Ising chain, with J₁, J₂, J₃, K and h

An infinite chain has spins σ = ±1. The energy is the sum over i of w = J₁σᵢ₋₁σᵢ + J₂σᵢ₋₂σᵢ + J₃σᵢ₋₃σᵢ + Kσᵢ₋₄σᵢ₋₂σᵢ − hσᵢ. Bound the least energy per site, E₀, over all sequences, for (J₁, J₂, J₃, K, h) = (2, 1, 2, 2, 4), (−2, −2, 2, 1, 1) and (1, 2, 2, 1, 6).

A sequence is a walk v → v′ on 16 states, the last four symbols, and w(x) is the cost of appending x. For any function u, u(v′) − u(v) telescopes, so E₀ ≥ min [w + u(v′) − u(v)] over all steps. Any cycle's mean cost is an upper bound, and the best u reaches the minimum mean cycle.

For (2, 1, 2, 2, 4), no step is cheaper than appending + to +−−−, so E₀ ≥ −2 − 1 − 2 − 2 − 4 = −11. Let fₖ(v) = min [w + fₖ₋₁(v′)], with f₀ = 0, be the least cost of k steps from v.

v | w(+) | w(−) | f₁ | f₂ | f₃ | f₄ | f₅
++++ | 3 | −3 | −3 | −4 | −9 | −16 | −21
+++− | −1 | 1 | −1 | −6 | −13 | −18 | −19
++−+ | −3 | 3 | −3 | −4 | −7 | −10 | −11
++−− | −7 | 7 | −7 | −14 | −19 | −20 | −23
+−++ | −1 | 1 | −1 | −4 | −7 | −8 | −13
+−+− | −5 | 5 | −5 | −6 | −11 | −12 | −17
+−−+ | −7 | 7 | −7 | −12 | −13 | −16 | −17
+−−− | −11 | 11 | −11 | −14 | −19 | −20 | −23
−+++ | −1 | 1 | −1 | −4 | −5 | −12 | −17
−++− | −5 | 5 | −5 | −8 | −9 | −14 | −15
−+−+ | 1 | −1 | −1 | −6 | −7 | −12 | −13
−+−− | −3 | 3 | −3 | −10 | −15 | −16 | −19
−−++ | −5 | 5 | −5 | −6 | −9 | −10 | −17
−−+− | −9 | 9 | −9 | −10 | −15 | −16 | −21
−−−+ | −3 | 3 | −3 | −8 | −9 | −12 | −13
−−−− | −7 | 7 | −7 | −10 | −15 | −16 | −19

Cutting the walk into free pieces of k steps gives E₀ ≥ min fₖ/k = −11, −7, −19/3, −5, −23/5. Karp's algorithm finds the cycle (++++−−), which gives E₀ ≤ −11/3, leaving gaps of 69%, 31%, 25%, 13%, 8.8%. Gaps are relative to the full range of the energy per site, from the minimum to the maximum mean cycle, 32/3. Take u = min [fₖ + (11/3)k] over k = 0 to 5. Then no excess Δ = w + u(v′) − u(v) + 11/3 is negative:

v | u | Δ(+) | Δ(−)
++++ | −8/3 | 20/3 | 0
+++− | −10/3 | 6 | 0
++−+ | 0 | 2/3 | 16/3
++−− | −8 | 0 | 32/3
+−++ | 0 | 8/3 | 10/3
+−+− | −4/3 | 0 | 6
+−−+ | −14/3 | 0 | 10
+−−− | −8 | 0 | 56/3
−+++ | 0 | 0 | 4/3
−++− | −4/3 | 0 | 2
−+−+ | 0 | 14/3 | 4/3
−+−− | −4 | 0 | 8/3
−−++ | −4/3 | 0 | 26/3
−−+− | −16/3 | 0 | 14
−−−+ | −2/3 | 0 | 2
−−−− | −4 | 0 | 32/3

Δ vanishes along ++−− → +−−+ → −−++ → −+++ → ++++ → +++− → ++−−, which repeats (++++−−), so E₀ = (J₁ − J₂ − J₃ − 3K − h)/3 = −11/3. No other cycle ties. A cheapest fault, …(++++−−) +++−− (++++−−)…, pays 4/3 on −+++ → +++−. Now vary h ≥ 0 alone. As E₀ is concave, certificates at the crossings and limits (not shown) prove the whole table.

a ground state | E₀ | range
(+−) | −3 | 0 ≤ h ≤ 2
(++++−−) | (−7 − h)/3 | 2 ≤ h ≤ 11
(++++−) | (3 − 3h)/5 | 11 ≤ h ≤ 16
(+) | 7 − h | h ≥ 16

For (−2, −2, 2, 1, 1), no step is cheaper than appending + to −−++, so E₀ ≥ −2 − 2 − 2 − 1 − 1 = −8.

v | w(+) | w(−) | f₁ | f₂ | f₃ | f₄ | f₅ | f₆ | f₇ | f₈
++++ | −2 | 2 | −2 | −4 | −6 | −8 | −10 | −14 | −18 | −20
+++− | 2 | −2 | −2 | −6 | −6 | −10 | −16 | −20 | −22 | −24
++−+ | 0 | 0 | 0 | −6 | −10 | −12 | −14 | −16 | −18 | −20
++−− | 4 | −4 | −4 | −4 | −8 | −14 | −18 | −20 | −22 | −24
+−++ | −6 | 6 | −6 | −10 | −12 | −14 | −16 | −18 | −20 | −24
+−+− | −2 | 2 | −2 | −4 | −6 | −10 | −14 | −18 | −20 | −22
+−−+ | −4 | 4 | −4 | −12 | −16 | −18 | −20 | −22 | −24 | −26
+−−− | 0 | 0 | 0 | −2 | −10 | −14 | −16 | −18 | −20 | −22
−+++ | −4 | 4 | −4 | −6 | −8 | −10 | −12 | −14 | −18 | −22
−++− | 0 | 0 | 0 | −4 | −6 | −10 | −14 | −18 | −20 | −22
−+−+ | 2 | −2 | −2 | −4 | −8 | −10 | −12 | −16 | −20 | −22
−+−− | 6 | −6 | −6 | −6 | −8 | −16 | −20 | −22 | −24 | −26
−−++ | −8 | 8 | −8 | −12 | −14 | −16 | −18 | −20 | −22 | −26
−−+− | −4 | 4 | −4 | −6 | −8 | −12 | −14 | −16 | −20 | −24
−−−+ | −2 | 2 | −2 | −10 | −14 | −16 | −18 | −20 | −22 | −24
−−−− | 2 | −2 | −2 | −4 | −8 | −12 | −14 | −16 | −18 | −20

So E₀ ≥ min fₖ/k = −8, −6, −16/3, −9/2, −4, −11/3, −24/7, −13/4. Karp's algorithm finds the cycle (++++−−−), which gives E₀ ≤ −18/7, leaving gaps of 75%, 47%, 38%, 27%, 20%, 15%, 12%, 9.4%. Gaps are relative to the full range, 152/21. Take u = min [fₖ + (18/7)k] over k = 0 to 8. Then no excess Δ = w + u(v′) − u(v) + 18/7 is negative:

v | u | Δ(+) | Δ(−)
++++ | 0 | 4/7 | 0
+++− | −32/7 | 48/7 | 0
++−+ | −16/7 | 0 | 16/7
++−− | −36/7 | 24/7 | 0
+−++ | −34/7 | 0 | 76/7
+−+− | −18/7 | 8/7 | 0
+−−+ | −58/7 | 0 | 80/7
+−−− | −26/7 | 0 | 32/7
−+++ | −10/7 | 0 | 24/7
−++− | −18/7 | 20/7 | 0
−+−+ | −2 | 12/7 | 0
−+−− | −50/7 | 52/7 | 0
−−++ | −48/7 | 0 | 104/7
−−+− | −24/7 | 0 | 20/7
−−−+ | −44/7 | 0 | 52/7
−−−− | −12/7 | 0 | 4/7

Δ vanishes along +−−− → −−−+ → −−++ → −+++ → ++++ → +++− → ++−− → +−−−, which repeats (++++−−−), so E₀ = (3J₁ − J₂ − 5J₃ − 3K − h)/7 = −18/7. No other cycle ties. A cheapest fault, …(++++−−−) +++++−−− (++++−−−)…, pays 4/7 on ++++ → ++++. Now vary J₂ alone.

a ground state | E₀ | range
(+) | J₂ | J₂ ≤ −5/2
(++++−−−) | (−20 − J₂)/7 | −5/2 ≤ J₂ ≤ 1
(+++−−) | (−12 − 3J₂)/5 | 1 ≤ J₂ ≤ 6
(++−−) | −J₂ | J₂ ≥ 6

For (1, 2, 2, 1, 6), no step is cheaper than appending + to +−−−, so E₀ ≥ −1 − 2 − 2 − 1 − 6 = −12.

v | w(+) | w(−) | f₁ | f₂ | f₃ | f₄ | f₅
++++ | 0 | 0 | 0 | −2 | −8 | −16 | −22
+++− | −2 | 2 | −2 | −8 | −16 | −22 | −24
++−+ | −6 | 6 | −6 | −10 | −12 | −12 | −16
++−− | −8 | 8 | −8 | −18 | −24 | −26 | −26
+−++ | −4 | 4 | −4 | −6 | −6 | −10 | −18
+−+− | −6 | 6 | −6 | −10 | −14 | −16 | −18
+−−+ | −10 | 10 | −10 | −16 | −18 | −18 | −22
+−−− | −12 | 12 | −12 | −20 | −26 | −28 | −28
−+++ | −2 | 2 | −2 | −2 | −6 | −14 | −20
−++− | −4 | 4 | −4 | −10 | −14 | −20 | −22
−+−+ | −4 | 4 | −4 | −8 | −10 | −10 | −14
−+−− | −6 | 6 | −6 | −16 | −22 | −24 | −24
−−++ | −6 | 6 | −6 | −8 | −8 | −12 | −20
−−+− | −8 | 8 | −8 | −12 | −16 | −18 | −18
−−−+ | −8 | 8 | −8 | −14 | −16 | −16 | −20
−−−− | −10 | 10 | −10 | −18 | −24 | −26 | −26

So E₀ ≥ min fₖ/k = −12, −10, −26/3, −7, −28/5. Karp's algorithm finds the cycle (+++−−), which gives E₀ ≤ −4, leaving gaps of 57%, 43%, 33%, 21%, 11%. Gaps are relative to the full range, 14. Take u = min [fₖ + 4k] over k = 0 to 5. Then no excess Δ = w + u(v′) − u(v) + 4 is negative:

v | u | Δ(+) | Δ(−)
++++ | −2 | 4 | 0
+++− | −6 | 6 | 0
++−+ | −2 | 0 | 10
++−− | −12 | 0 | 10
+−++ | 0 | 0 | 4
+−+− | −2 | 0 | 2
+−−+ | −8 | 0 | 18
+−−− | −14 | 0 | 18
−+++ | 0 | 0 | 0
−++− | −4 | 2 | 0
−+−+ | 0 | 0 | 6
−+−− | −10 | 0 | 6
−−++ | −2 | 0 | 8
−−+− | −4 | 0 | 6
−−−+ | −6 | 0 | 14
−−−− | −12 | 0 | 14

Δ vanishes along ++−− → +−−+ → −−++ → −+++ → +++− → ++−−, which repeats (+++−−), so E₀ = (J₁ − 3J₂ − 3J₃ − 3K − h)/5 = −4. Other cycles, such as (++++−−), have no excess either. In all, 7 steps on 6 states lie on such cycles. The largest eigenvalue of their adjacency matrix is the root 1.1347 of x⁶ − x − 1, whose logarithm, 0.126, is the residual entropy per site. Now vary h ≥ 0 alone.

a ground state | E₀ | range
(+++−−) | (−14 − h)/5 | 0 ≤ h ≤ 6
(++++−−) | (−6 − h)/3 | 6 ≤ h ≤ 21/2
(++++−) | (4 − 3h)/5 | 21/2 ≤ h ≤ 13
(+) | 6 − h | h ≥ 13